Handy–Bessis bounds for the potential 2r − r² + 2r³ (three dimensions, ℓ = 0)

A particle in three dimensions has H = p² + V(r), with V = 2r − r² + 2r³ and ħ = 2m = 1. Its angular momentum is ℓ = 0. Bound the lowest level of this sector, E₀.

Bounds, including derived ones, are rounded outwards (lower ones down, upper ones up). Widths and widening factors come from the printed numbers.

The reduced radial function u obeys −u″ + Uu = Eu, with U = V, and vanishes at the origin like r. The lowest state has no node, so μₜ = ∫rᵗ Gu dr, with G = r, are the moments of a positive measure. For a test function Gh, (H − E)Gh = GR with
  R = −h″ − 2r⁻¹h′ + (2r³ − r² + 2r − E)h.
At E = E₀, ∫GRu dr = 0. Taking h = rᵗ gives
  2μₜ₊₃ − μₜ₊₂ + 2μₜ₊₁ − Eμₜ − t(t + 1)μₜ₋₂ = 0
With μ₀ = 1, in terms of E, μ₁, μ₋₁ and μ₂,
  μ₃ = 0.5E − μ₁ + 0.5μ₂
  μ₄ = 0.25E − 0.5μ₁ + 0.5Eμ₁ + μ₋₁ − 0.75μ₂
  μ₅ = 3 − 0.375E + 0.75μ₁ + 0.25Eμ₁ + 0.5μ₋₁ − 0.875μ₂ + 0.5Eμ₂
  μ₆ = (24 − 7E + 4E² + 110μ₁ − 14Eμ₁ − 12μ₋₁ + 5μ₂ + 8Eμ₂)/16

Their Hankel matrix must be positive, also when weighted by r⁻¹. For instance,
  μ₁μ₃ − μ₂² = 0.5Eμ₁ − μ₁² + 0.5μ₁μ₂ − μ₂² ≥ 0
  μ₂μ₄ − μ₃² = −0.25E² + Eμ₁ − 0.25Eμ₂ − μ₁² + 0.5μ₁μ₂ + 0.5Eμ₁μ₂ − μ₂² + μ₂μ₋₁ ≥ 0
Where that fails, some h has R > 0, which the integral above forbids at E₀. At E = 4,
  h = r³ − 10r + 14
  h′ = 3r² − 10
  h″ = 6r
  R = 2r⁶ − r⁵ − 18r⁴ + 34r³ − 34r² + 56r − 56 + 20r⁻¹
R is positive for r > 0, with minimum 2.3 at r ≈ 0.787. As h > 0 too, the local energy E + R/h exceeds E, and E₀ > 4 (Barta).
At E = 5.8,
  h = r⁵ + 200r⁴ − 1140r³ + 1940r² − 380r − 1085
  h′ = 5r⁴ + 800r³ − 3420r² + 3880r − 380
  h″ = 20r³ + 2400r² − 6840r + 3880
  R = 2r⁸ + 399r⁷ − 2478r⁶ + 5414.2r⁵ − 6140r⁴ + 8672r³ − 14927r² + 13714r − 5347 + 760r⁻¹
R is positive for r > 0, with minimum 12 at r ≈ 1.23. Here h changes sign at r ≈ 1.86. Kept only where h < 0, so that hR < 0, the test function is a trial state of energy below E, so E₀ < 5.8.
The table has the best bounds found as more moments are used, each with an exactly checked h. Diagonalization guides the search for E. The interval's width is relative to the first excitation energy in this sector, E₁ − E₀ ≈ 7.82.

moments up to | matrix size | E₀ | width | seconds
r⁴ | 3 | none | — | 0.1
r⁶ | 4 | ≥ 4.5 | — | 0.04
r⁸ | 5 | [5.07, 5.71] | 0.082 | 0.03
r¹⁰ | 6 | [5.34, 5.457] | 0.015 | 0.05
r¹² | 7 | [5.404, 5.430] | 0.0033 | 0.06
r¹⁴ | 8 | [5.4052, 5.4104] | 6.6×10⁻⁴ | 0.05
r¹⁶ | 9 | [5.40940, 5.4103] | 1.2×10⁻⁴ | 0.06
r²⁰ | 11 | [5.409569, 5.409589] | 2.6×10⁻⁶ | 0.1
r²⁴ | 13 | [5.40957600, 5.40957645] | 5.8×10⁻⁸ | 0.2

With moments up to r⁸: leaving out the matrix weighted by r⁻¹ widens the interval to [5.07, 6.3], by a factor of 1.9. Any positive factor may multiply both the measure and the test function, which changes the recursion. With moments up to r⁸, and factors scaled to the diagonalized state's size:

factor | E₀ | width
exp(−0.7r) | [4.96, 5.52] | 0.072
exp(−2r) | [5.32, 5.89] | 0.073
exp(−5r) | [5.19, 6.2] | 0.13
exp(−0.4r²) | [5.33, 5.442] | 0.014
exp(−r²) | [5.401, 5.417] | 0.0020
exp(−2r²) | [−86.1, 6.0] | 12

With the factor exp(−r²),
  R = −h″ + (4r − 2r⁻¹)h′ + (2r³ − 5r² + 2r + 6 − E)h
  2μₜ₊₃ − 5μₜ₊₂ + 2μₜ₊₁ + [2(2t + 3) − E]μₜ − t(t + 1)μₜ₋₂ = 0
At E = 5.2,
  h = r³ + 300r² − 70r + 1600
  h′ = 3r² + 600r − 70
  h″ = 6r + 600
  R = 2r⁶ + 595r⁵ − 1638r⁴ + 4162.8r³ − 5500r² + 2852r − 520 + 140r⁻¹
R is positive for r > 0, with minimum 59 at r ≈ 0.883. Also h > 0, so E₀ > 5.2.
At E = 5.6,
  h = r³ − 2.4r² − 0.2r − 8
  h′ = 3r² − 4.8r − 0.2
  h″ = 6r − 4.8
  R = 2r⁶ − 9.8r⁵ + 13.6r⁴ − 7.4r³ + 19.44r² − 28.88r + 11.2 + 0.4r⁻¹
R is positive for r > 0, with minimum 0.12 at r ≈ 0.827. Here h changes sign at r ≈ 3.23, so E₀ < 5.6.

moments up to | E₀ with this factor | width | seconds
r⁴ | none | — | 0.2
r⁶ | [5.27, 5.56] | 0.037 | 0.03
r⁸ | [5.401, 5.417] | 0.0020 | 0.03
r¹⁰ | [5.40927, 5.4120] | 3.5×10⁻⁴ | 0.04
r¹² | [5.409542, 5.409620] | 1.0×10⁻⁵ | 0.05
r¹⁴ | [5.4095744, 5.409584] | 1.2×10⁻⁶ | 0.06
r¹⁶ | [5.40957623, 5.40957661] | 4.9×10⁻⁸ | 0.08

Together, these bounds put E₀ in [5.40957623, 5.40957645]. E₀ is concave in the coefficient of r³ in V, with slope ⟨r³⟩. The same method gives E₀ ≥ 5.221881 at 1.8 and E₀ ≥ 5.5856647 at 2.2. The chords to E₀ ≤ 5.40957645 at 2 put ⟨r³⟩ in [0.880, 0.939], and diagonalization gives 0.908.

Perturbation theory about the Coulomb potential −4/r, whose lowest state is r exp(−2r), multiplies that state by 1 + h₁ + h₂ + …, with
  h₁ = (32r − 7r² − 2r³ − 2r⁴)/16
  h₂ = (798945r² − 291690r³ + 210r⁴ − 29232r⁵ + 42560r⁶ + 10560r⁷ + 3360r⁸)/430080
Its partial sums, of the terms as rounded, compare with the best bounds on E₀ as follows.

order | energy term | sum | (sum − nearer bound)/(E₁ − E₀)
0 and 1 | 53/8 ≈ 6.63 | 6.63 | 0.16
2 | −6443/2048 ≈ −3.15 | 3.48 | −0.25
3 | ≈ 26.75 | 30.23 | 3.2
4 | ≈ −806.15 | −775.92 | −100

Let E* be the lowest level for ℓ = 1. With test functions r² exp(−r²) h,
  R = −h″ + (4r − 4r⁻¹)h′ + (2r³ − 5r² + 2r + 10 − E)h
  2μₜ₊₃ − 5μₜ₊₂ + 2μₜ₊₁ + [2(2t + 5) − E]μₜ − t(t + 3)μₜ₋₂ = 0
  μ₃ = −5 + 0.5E − μ₁ + 2.5μ₂
  μ₄ = −12.5 + 1.25E − 9.5μ₁ + 0.5Eμ₁ + 2μ₋₁ + 5.25μ₂
  μ₅ = −21.25 + 2.625E − 22.75μ₁ + 1.25Eμ₁ + 5μ₋₁ + 1.625μ₂ + 0.5Eμ₂
At E = 8.7,
  h = r³ + 200r² − 100r + 1500
  h′ = 3r² + 400r − 100
  h″ = 6r + 400
  R = 2r⁶ + 395r⁵ − 1198r⁴ + 3913.3r³ − 5840r² + 2452r − 50 + 400r⁻¹
R is positive for r > 0, with minimum 39 at r ≈ 1.10. Also h > 0, so E* > 8.7.
At E = 9.2,
  h = r³ − 2r² − r − 8.6
  h′ = 3r² − 4r − 1
  h″ = 6r − 4
  R = 2r⁶ − 9r⁵ + 10r⁴ − 3.4r³ + 23.4r² − 40r + 13.12 + 4r⁻¹
R is positive for r > 0, with minimum 0.12 at r ≈ 1.01. Here h changes sign at r ≈ 3.17, so E* < 9.2.
Moments up to r¹⁶ put E* in [9.0495140, 9.04951481], and E* − E₀ in [3.63993755, 3.63993858].